Bosons with three-body repulsion on the triangular bilayer at filling 1

Each site of the infinite triangular bilayer (one layer directly above the other) holds any number of bosons, n = b†b. A site has 6 in-plane bonds and 1 interlayer bond.
H = −Σ_in-plane K_ij − 2 Σ_interlayer K_ij + Σ u_i, with K_ij = b_i†b_j + h.c. and u = −15n(n − 1) + 20n(n − 1)(n − 2).
Bound e, the lowest energy per site at mean density ⟨n⟩ = 1.

Bounds and percentage ranges are rounded outwards (lower ends down, upper ends up), and the tail's coefficients down. Gaps and other percentages come from the printed numbers.

Anderson's bound writes H as a sum of overlapping cluster Hamiltonians h, each at least its lowest level. A chemical potential handles the density: replacing u by v = u + 15.5n shifts e by 15.5. Each h conserves N = Σ n, so small N can be diagonalized (levels at or near the minimum are rounded down, to certified floors). For the tail of large N, h is bounded by a sum of one-site floors, since ±K_ij ≤ n_i + n_j.
An in-plane bond has h = −K₁₂ + (1/8)(v₁ + v₂). On |1, 1⟩, |2, 0⟩ (symmetrized) it is [31/8, −2; −2, 1/8]. For N = 0…4 the lowest levels are 0, 0.938, −0.7415, −0.243, −0.738. For whole n the floor is 2.5n³ − 9.375n² + 7.8125n ≥ 8n − 17.875 on each end, so h ≥ 8N − 35.75, which is at least 4.25 from N = 5 on.
An interlayer bond has 2 times the h of an in-plane bond.
So e ≥ −15.5 + 3 × (−0.7415) + 1/2 × (−1.483) ≥ −18.466.

For the star of bonds around a site, let h be 0.55u + 8.96n at the centre, plus the mean of 0.33u + 5.62n − 3K over its 6 in-plane neighbours, plus 0.12u + 2.02n − K for its interlayer neighbour. For N = 0…3 the lowest levels are 0, 0.735, 0.099, 0.506, and none is below 0.001 from there to N = 19. For whole n the floor is 11n³ − 41.25n² + 35.21n ≥ 3.8n − 14.18 on the centre, 1.1n³ − 4.125n² + 3.4616n ≥ 3.8n − 8.4402 on each of 6 tips and 2.4n³ − 9n² + 7.62n ≥ 3.8n − 9.16 on one tip, so h ≥ 3.8N − 73.9812, which is at least 2.0188 from N = 20 on. The stars add up to H with u replaced by u + 16.6n, so e ≥ −16.6 + 0 ≥ −16.600.

Trial states bound e from above. The best Gutzwiller product of one-site states that was found has probabilities P(0), P(1), … ≈ 0.404, 0.198, 0.392, 0.006, <0.001, … with |⟨b⟩| = 0.76. From its unrounded amplitudes, on-site energy −11.563 and hopping −4.65 give e ≤ −16.213. Products of clusters of 2 sites, holding all the interlayer bonds, give −16.257. Those of 4 sites, holding 1/6 of the in-plane bonds and all the interlayer bonds, give −16.268.

In the table, a cluster's bonds first have equal weights within a class, each with its share of its ends. Then each u, n and bond gets its own weight. The chemical potential is optimized for every entry. Sectors up to the listed N (lower for a row's smaller clusters) are certified one by one, on symmetric states, which hold the lowest level by Perron–Frobenius. A star's rim is the bonds among its tips. Gaps from the reweighted bounds to −16.268 are relative to T = 4.64, the size of the hopping energy in the cluster product.
clusters | sites | N ≤ | states in the largest sector | e ≥ (equal) | e ≥ (reweighted) | gap | seconds
bonds | 2, 2 | 24 | 13 | −18.466 | −18.466 | 47% | 0.2
triangles + interlayer bonds | 3, 2 | 8 | 10 | −17.628 | −17.628 | 29% | 0.07
two triangles on one bond + interlayer bonds | 4, 2 | 10 | 91 | −17.420 | −17.402 | 24% | 0.2
stars | 8 | 19 | 5636 | −16.623 | −16.598 | 7.1% | 4
stars with their rims | 8 | 19 | 58627 | −16.693 | −16.592 | 7.0% | 88

Once averaged over the lattice's symmetries, a state has the same ⟨n⟩, ⟨u⟩ and ⟨K⟩ throughout each class, and reweighting exploits that. The optimum of the equally weighted stars with their rims has these uncertified averages:
part | averages | its best share of the class's u or K
α: 1 site of degree 7 | ⟨n⟩ = 0.94, ⟨u⟩ = −11.15 | 0.51
β: 6 sites of degree 3 | ⟨n⟩ = 0.98, ⟨u⟩ = −12.19 | 0.37
γ: 1 site of degree 1 | ⟨n⟩ = 1.26, ⟨u⟩ = −16.12 | 0.12
6 in-plane bonds α–β | ⟨K⟩ = 0.95 | 0.90
1 interlayer bond α–γ | ⟨K⟩ = 1.33 | 1.00
6 in-plane bonds β–β | ⟨K⟩ = 1.05 | 0.10
After reweighting, ⟨u⟩ = −12.11 on sites, ⟨K⟩ = 1.10 on in-plane bonds and ⟨K⟩ = 1.19 on interlayer bonds. Leaving the weights of n, of u or of the bonds unoptimized gives −16.670, −16.667 or −16.678. With all weights free, also making equivalent sites agree on every P(n) up to n = 4 adds nothing visible. At the reweighted optimum (−16.592) the 8-site cluster has N = 0, 8 and 10 with weights 0.05, 0.76 and 0.19, and P(n) ≈ 0.421, 0.164, 0.409, 0.006, <0.001, … on a site of degree 7, against 0.406, 0.194, 0.394, 0.006, <0.001, … in the cluster product. Thus −16.592 ≤ e ≤ −16.268, and the Gutzwiller bound is too high by 1.1% to 8.2% of T.

With the hopping scaled by s, using reweighted stars:
s | e ≥ | Gutzwiller e ≤ | its largest |⟨b⟩|
1/4 | −15.047 | −14.999 | 0
1/2 | −15.232 | −14.999 | 0
3/4 | −15.692 | −15.256 | 0.59
5/4 | −17.878 | −17.503 | 0.84
3/2 | −19.372 | −18.970 | 0.87
2 | −22.679 | −22.189 | 0.91
As e is concave in s, the true hopping energy at s = 1 is at least (−19.372 + 16.268)/0.5 = −6.208 and at most (−16.268 + 15.692)/0.25 = −2.304.